Five particles on a line with contact forces, of masses 1, 1, 1, 3 and ∞

In the 1D continuum (ħ = 1), five particles with masses 1, 1, 1, 3 and ∞ have
H = p₁²/2 + p₂²/2 + p₃²/2 + p₄²/6 − 4δ(x₁₄) − δ(x₁₅) − 4δ(x₂₄) − δ(x₂₅) − 4δ(x₃₄) − δ(x₃₅) − 4δ(x₄₅).
E is the bottom of the spectrum, with particle 5 fixed, with no exchange symmetry imposed. Here xᵢⱼ = xᵢ − xⱼ.

Final and intermediate bounds are rounded outwards (lower ones down, upper ones up). Percentage gaps come from the printed bounds.

1. Pairs. If the momentum k is conjugate to a separation x, the lowest level of ak² − gδ(x) is −g²/(4a). A sum of such terms is at least the sum of their minima, and repulsions can be dropped. If each particle splits its kinetic energy equally among its attractive pairs, they get a = 7/24, 1/4, 7/24, 1/4, 7/24, 1/4, 1/24, and E ≥ −(3·16/(7/24) + 3/(1/4) + 16/(1/24))/4 = −981/7 ≥ −140.15.

2. Local energy. The kinks of ψ = exp(−(3|x₁₄| + |x₁₅| + 3|x₂₄| + |x₂₅| + 3|x₃₄| + |x₃₅| + 12|x₄₅|)) cancel every δ. With the particles in a given order, ψ decays along each gap at a rate that sums the coefficients across it. Let Q = Σ (change of rate at a particle)²/(its mass). With rates in units of 1, Hψ/ψ = −(1/2)Q. Up to symmetry the orders are
12345: rates 4, 8, 12, 15; Q = 4² + 4² + 4² + 3²/3 = 51
12354: rates 4, 8, 12, 21; Q = 4² + 4² + 4² + 21²/3 = 195
12435: rates 4, 8, 17, 15; Q = 4² + 4² + 9²/3 + 2² = 63
12453: rates 4, 8, 17, 4; Q = 4² + 4² + 9²/3 + 4² = 75
12534: rates 4, 8, 19, 21; Q = 4² + 4² + 2² + 21²/3 = 183
12543: rates 4, 8, 19, 4; Q = 4² + 4² + 15²/3 + 4² = 123
14235: rates 4, 19, 17, 15; Q = 4² + 15²/3 + 2² + 2² = 99
14253: rates 4, 19, 17, 4; Q = 4² + 15²/3 + 2² + 4² = 111
15234: rates 4, 17, 19, 21; Q = 4² + 2² + 2² + 21²/3 = 171
41235: rates 21, 19, 17, 15; Q = 21²/3 + 2² + 2² + 2² = 159
By Barta's inequality the worst order, 12354, gives E ≥ −(1/2)·195 = −97.5.

3. The same ψ as a trial state. An order's weight is its relative multiplicity (1 unless marked) over the product of its rates:
Σ weights = 1/5760 + 1/8064 + 1/8160 + 1/2176 + 1/12768 + 1/2432 + 1/19380 + 1/5168 + 1/27132 + 1/101745 ≤ 0.0016611,
Σ weights·Q = 51/5760 + 195/8064 + 63/8160 + 75/2176 + 183/12768 + 123/2432 + 99/19380 + 111/5168 + 171/27132 + 159/101745 ≥ 0.17458,
so E ≤ −(1/2)·0.17458/0.0016611 ≤ −52.54.

Result: −97.5 ≤ E ≤ −52.54. Relative to the trial state's total binding, 52.54, the gaps are 167% (equal shares) and 85.6% (local energy). Orders equivalent to 12354 hold 7.5% of ψ², and those equivalent to 12453, with the largest weight, hold 27.7%.

The same argument bounds each pair of fragments. Their largest Q add up to one of these values, each shown for one split:
2345 and 1: 4² + 4² + 18²/3 = 140
1235 and 4: 1² + 1² + 1² = 3
1234 and 5: 3² + 3² + 3² + 9²/3 = 54
345 and 12: 4² + 15²/3 = 91
235 and 14: 1² + 1² + 3² + 3²/3 = 14
234 and 15: 3² + 3² + 6²/3 + 1² = 31
123 and 45: 12²/3 = 48
So the break-up threshold is at least −(1/2)·140 = −70, which is too low for −52.54 to prove binding.

Second case. Five particles with masses 1, 1, 1, 3 and ∞ have
H = p₁²/2 + p₂²/2 + p₃²/2 + p₄²/6 − δ(x₁₂) − δ(x₁₃) − 2δ(x₁₄) − δ(x₂₃) − 2δ(x₂₄) − 2δ(x₃₄) − 2δ(x₄₅).

1. Pairs. If each particle splits its kinetic energy equally among its attractive pairs, they get a = 1/3, 1/3, 5/24, 1/3, 5/24, 5/24, 1/24, and E ≥ −(3/(1/3) + 3·4/(5/24) + 4/(1/24))/4 = −40.65.

2. Local energy. The kinks of ψ = exp(−(1/2)(|x₁₂| + |x₁₃| + 3|x₁₄| + |x₂₃| + 3|x₂₄| + 3|x₃₄| + 12|x₄₅|)) cancel every δ. With rates in units of 1/2, Hψ/ψ = −(1/8)Q. Up to symmetry the orders are
12345: rates 5, 8, 9, 12; Q = 5² + 3² + 1² + 3²/3 = 38
12354: rates 5, 8, 9, 21; Q = 5² + 3² + 1² + 21²/3 = 182
12435: rates 5, 8, 17, 12; Q = 5² + 3² + 9²/3 + 5² = 86
12453: rates 5, 8, 17, 5; Q = 5² + 3² + 9²/3 + 5² = 86
12534: rates 5, 8, 20, 21; Q = 5² + 3² + 1² + 21²/3 = 182
12543: rates 5, 8, 20, 5; Q = 5² + 3² + 15²/3 + 5² = 134
14235: rates 5, 20, 17, 12; Q = 5² + 15²/3 + 3² + 5² = 134
14253: rates 5, 20, 17, 5; Q = 5² + 15²/3 + 3² + 5² = 134
15234: rates 5, 17, 20, 21; Q = 5² + 3² + 1² + 21²/3 = 182
41235: rates 21, 20, 17, 12; Q = 21²/3 + 1² + 3² + 5² = 182
By Barta's inequality a worst order, 12354, gives E ≥ −(1/8)·182 = −22.75.

3. The same ψ as a trial state.
Σ weights = 1/4320 + 1/7560 + 1/8160 + 1/3400 + 1/16800 + 1/4000 + 1/20400 + 1/8500 + 1/35700 + 1/85680 = 7/5400 ≤ 0.0012963,
Σ weights·Q = 38/4320 + 182/7560 + 86/8160 + 86/3400 + 182/16800 + 134/4000 + 134/20400 + 134/8500 + 182/35700 + 182/85680 = 77/540 ≥ 0.14259,
so E ≤ −(1/8)·0.14259/0.0012963 ≤ −13.74.

Result: −22.75 ≤ E ≤ −13.74. Relative to the trial state's total binding, 13.74, the gaps are 196% (equal shares) and 65.6% (local energy). Orders equivalent to 12354 hold 10.2% of ψ², and those equivalent to 12453, with the largest weight, hold 22.7%.

The same argument bounds each pair of fragments. Their largest Q add up to one of these values, each shown for one split:
2345 and 1: 4² + 2² + 18²/3 = 128
1235 and 4: 2² + 2² = 8
1234 and 5: 5² + 3² + 1² + 9²/3 = 62
345 and 12: 3² + 15²/3 + 1² + 1² = 86
235 and 14: 1² + 1² + 3² + 3²/3 = 14
234 and 15: 4² + 2² + 6²/3 = 32
123 and 45: 2² + 2² + 12²/3 = 56
So the break-up threshold is at least −(1/8)·128 = −16, which is too low for −13.74 to prove binding.

Third case. Five particles with masses 1, 1, 1, 3 and ∞ have
H = p₁²/2 + p₂²/2 + p₃²/2 + p₄²/6 − 3δ(x₁₂) − 3δ(x₁₃) + δ(x₁₄) − 3δ(x₁₅) − 3δ(x₂₃) + δ(x₂₄) − 3δ(x₂₅) + δ(x₃₄) − 3δ(x₃₅) − δ(x₄₅).

1. Pairs. If each particle splits its kinetic energy equally among its attractive pairs, they get a = 1/3, 1/3, 1/6, 1/3, 1/6, 1/6, 1/6, and E ≥ −(3·9/(1/3) + 3·9/(1/6) + 1/(1/6))/4 = −62.25.

2. Local energy. The kinks of ψ = exp(−(3/4)(2|x₁₂| + 2|x₁₃| − |x₁₄| + 4|x₁₅| + 2|x₂₃| − |x₂₄| + 4|x₂₅| − |x₃₄| + 4|x₃₅| + 4|x₄₅|)) cancel every δ. With rates in units of 3/4, Hψ/ψ = −(9/32)Q. Up to symmetry the orders are
12345: rates 7, 10, 9, 16; Q = 7² + 3² + 1² + 7²/3 = 226/3
12354: rates 7, 10, 9, 1; Q = 7² + 3² + 1² + 1²/3 = 178/3
12435: rates 7, 10, 15, 16; Q = 7² + 3² + 5²/3 + 1² = 202/3
12453: rates 7, 10, 15, 7; Q = 7² + 3² + 5²/3 + 7² = 346/3
12534: rates 7, 10, 10, 1; Q = 7² + 3² + 9² + 1²/3 = 418/3
12543: rates 7, 10, 10, 7; Q = 7² + 3² + 3²/3 + 7² = 110
14235: rates 7, 10, 15, 16; Q = 7² + 3²/3 + 5² + 1² = 78
14253: rates 7, 10, 15, 7; Q = 7² + 3²/3 + 5² + 7² = 126
15234: rates 7, 15, 10, 1; Q = 7² + 5² + 9² + 1²/3 = 466/3
41235: rates 1, 10, 15, 16; Q = 1²/3 + 9² + 5² + 1² = 322/3
By Barta's inequality the worst order, 15234, gives E ≥ −(9/32)·(466/3) = −699/16 ≥ −43.69.

3. The same ψ as a trial state.
Σ weights = 1/10080 + 1/630 + 1/16800 + 1/7350 + 1/700 + 1/4900 + 1/16800 + 1/7350 + 1/1050 + 1/2400 = 8/1575 ≤ 0.0050794,
Σ weights·Q = (226/3)/10080 + (178/3)/630 + (202/3)/16800 + (346/3)/7350 + (418/3)/700 + 110/4900 + 78/16800 + 126/7350 + (466/3)/1050 + (322/3)/2400 ≥ 0.55729,
so E ≤ −(9/32)·0.55729/0.0050794 ≤ −30.85.

Result: −43.69 ≤ E ≤ −30.85. Relative to the trial state's total binding, 30.85, the gaps are 102% (equal shares) and 41.6% (local energy). Orders equivalent to 15234 hold 18.75% of ψ², and those equivalent to 12354, with the largest weight, hold 31.25%.

The same argument bounds each pair of fragments. Their largest Q (0 for one without attraction) add up to one of these values, each shown for one split:
2345 and 1: 5² + 7² + 2²/3 = 226/3
1235 and 4: 8² + 4² + 8² = 144
1234 and 5: 3² + 1² + 5² + 3²/3 = 38
345 and 12: 3²/3 + 5² + 2² + 2² = 36
235 and 14: 6² + 6² = 72
234 and 15: 1² + 3² + 2²/3 + 4² = 82/3
123 and 45: 4² + 4² + 4²/3 = 112/3
So the break-up threshold is at least −(9/32)·144 = −40.5, which is too low for −30.85 to prove binding.